Contact forces on a line: energy bounds for AABBC with masses 4 : 1 : 2

Particles on a continuous line, at zero total momentum, have H = Σpᵢ²/2mᵢ − Σgᵢⱼ δ(xᵢ − xⱼ), with ħ = 1, masses m_A = 4, m_B = 1 and m_C = 2, and couplings g_AA = −1, g_AB = 4, g_AC = −1, g_BB = −1 and g_BC = 3. Like particles are bosons. Bound the bottom E of the spectrum of AABBC, and test its stability.

Bounds given as decimals are rounded outwards (lower ones down, upper ones up), and decimal values of ε down. Percentages come from the printed numbers.

Pairs. If the kinetic energy is shared out as Σaᵢⱼpᵢⱼ², with pᵢⱼ conjugate to xᵢ − xⱼ, each attractive pair contributes at least −g²/4a. With μ the reduced mass, the naive a = 1/(8μ) drops the pairs' overall motion, and Hall and Post's a = (mᵢ + mⱼ)/(2μΣm) does not. Their optimized version also mixes spectators' momenta into each pᵢⱼ (particles are numbered alphabetically). Percentages are gaps to the best upper bound, relative to its size.
The attractive pairs AB and BC get a = (5/32, 3/16) and E ≥ 4 × (−128/5) + 2 × (−12) = −632/5 (272%), or a = (25/96, 3/16) and E ≥ 4 × (−384/25) + 2 × (−12) = −2136/25 (151%). With p₁₃ = (p₁ − p₃)/2 + (1/10)p₂ + (38/165)p₄ + (7/66)p₅ and p₃₅ = (p₃ − p₅)/2 + (47/494)(p₁ + p₂) + (3/247)p₄, the shares can be a = (0.3886, 0.3582), rounded down, and E ≥ −53.74 (58%).

Orderings. Cut space into the orderings of the particles, and split each contact's g into shares y and y′ for the two orderings that meet there. In one ordering, give the particles numbers u that step up by y from left to right. Completing the squares |∂ᵢΨ + 2mᵢuᵢΨ|², with Σmu shifted to 0, absorbs those shares and leaves the energy ε = −2[Σmu² − (Σmu)²/Σm], so E ≥ min ε. One choice is y = g/2. Another is Barta's, 2mᵢuᵢ = −∂ᵢ ln ψ for ψ = exp(−Σκᵢⱼ|xᵢ − xⱼ|) with κ = μg, and then ε is ψ's local energy. Mirror images are counted together.
Here κ = −2 (AA), 16/5 (AB), −4/3 (AC), −1/2 (BB) and 2 (BC).
ordering | ε for y = g/2 | 2mu from ψ | its ε
AABBC | −683/24 | −46/15, −106/15, 49/10, 39/10, 4/3 | −989/36
AABCB | −199/3 | −46/15, −106/15, 49/10, −8/3, 79/10 | −52.41
AACBB | −107/24 | −46/15, −106/15, −20/3, 89/10, 79/10 | −89.34
ABABC | −359/2 | −46/15, −3/2, −2/3, 39/10, 4/3 | −10.41
ABACB | −85 | −46/15, −3/2, −2/3, −8/3, 79/10 | −35.34
ABBAC | −1307/24 | −46/15, −3/2, −5/2, 86/15, 4/3 | −9.98
ABBCA | −281/8 | −46/15, −3/2, −5/2, 4, 46/15 | −10.61
ABCAB | −199/3 | −46/15, −3/2, 0, −10/3, 79/10 | −34.90
ABCBA | −205 | −46/15, −3/2, 0, 3/2, 46/15 | −4.61
ACABB | −227/24 | −46/15, −4, −146/15, 89/10, 79/10 | −87.83
ACBAB | −461/6 | −46/15, −4, 5/2, −10/3, 79/10 | −40.90
BAABC | −1163/24 | −79/10, 10/3, −2/3, 39/10, 4/3 | −40.70
BAACB | −227/24 | −79/10, 10/3, −2/3, −8/3, 79/10 | −65.64
BABAC | −629/6 | −79/10, 10/3, −5/2, 86/15, 4/3 | −40.28
BACAB | −13 | −79/10, 10/3, 0, −10/3, 79/10 | −65.19
BBAAC | −73/8 | −79/10, −89/10, 146/15, 86/15, 4/3 | −87.21
Halving is limited by ABCBA, where u = (0, 2, 7/2, 5, 7) and E ≥ −2[499/2 − 42²/12] = −205 (503%). Barta's choice is limited by AACBB, and gives E ≥ −89.34 (163%).

Best shares. Maximizing min ε, with y + y′ ≥ g at each contact, is a convex problem, whose solution is rounded here. The last column compares its multipliers with the orderings' probabilities in the best one-term trial state, each rounded so that they add up to 1.
ordering | y | ε | probability
AABBC | −0.5, 3.13, −0.5, 0.22 | −37.73 | 0.059 / 0.076
AABCB | −0.5, 2.78, −1.33, 2.78 | −38.02 | 0.064 / 0.046
AACBB | −0.5, −1.02, 4.33, −0.5 | −37.71 | 0.051 / 0.025
ABABC | 0.75, 0.87, 1.89, −0.37 | −37.92 | 0.065 / 0.112
ABACB | 0.59, 1.22, −0.62, 3.37 | −37.80 | 0.068 / 0.067
ABBAC | 1.22, −0.5, 2.11, −0.31 | −37.68 | 0.050 / 0.085
ABBCA | 1.25, −0.5, 2.41, −0.69 | −37.80 | 0.026 / 0.047
ABCAB | 0.68, 1.21, −0.38, 3.09 | −37.78 | 0.051 / 0.062
ABCBA | 0.91, 0.59, 0.59, 0.91 | −37.40 | 0.014 / 0.029
ACABB | −0.72, 0.02, 3.77, −0.5 | −37.73 | 0.049 / 0.030
ACBAB | −0.68, 1.79, 0.23, 2.75 | −38.03 | 0.048 / 0.051
BAABC | 3.25, −0.5, 2.44, −0.61 | −37.66 | 0.116 / 0.120
BAACB | 3.41, −0.5, −0.7, 3.61 | −37.78 | 0.112 / 0.072
BABAC | 2.78, 0.12, 1.56, −0.32 | −37.81 | 0.091 / 0.091
BACAB | 3.32, −0.3, −0.3, 3.32 | −37.93 | 0.042 / 0.033
BBAAC | −0.5, 3.88, −0.5, −0.28 | −37.88 | 0.094 / 0.054
So E ≥ −38.03, and with six decimals in y, E ≥ −37.80 (11%, 0.1 s).

Upper bounds. The state exp(−Σ c × gap between neighbours) is continuous if each rate c depends only on the two groups that the gap separates, and an ordering then has weight Π1/c, as does its mirror image.
Barta's ψ has c = 46/15 (A|ABBC), 79/10 (B|AABC), 4/3 (C|AABB), 152/15 (AA|BBC), 137/30 (AB|ABC), 106/15 (AC|ABB), 84/5 (BB|AAC) and 157/30 (BC|AAB), and the weighted mean of its unrounded ε gives E ≤ −24.19. Rates (7.2, 6.7, 4, 12, 8.2, 10, 14, 7.6) give −32.78, and a sum of six such terms gives −34.00 (14 s).

Result. The same method bounds the fragments, whose energies are the break-up thresholds. For the whole cluster, −37.80 ≤ E ≤ −34.00. The thresholds obey E(AABB) ≥ −29.22, E(ABBC) ≥ −19.94, E(AABC) ≥ −18.00 and E(AAB) + E(BC) ≥ −17.82, and the rest are no lower than the last, so AABBC is stable by at least 4.7.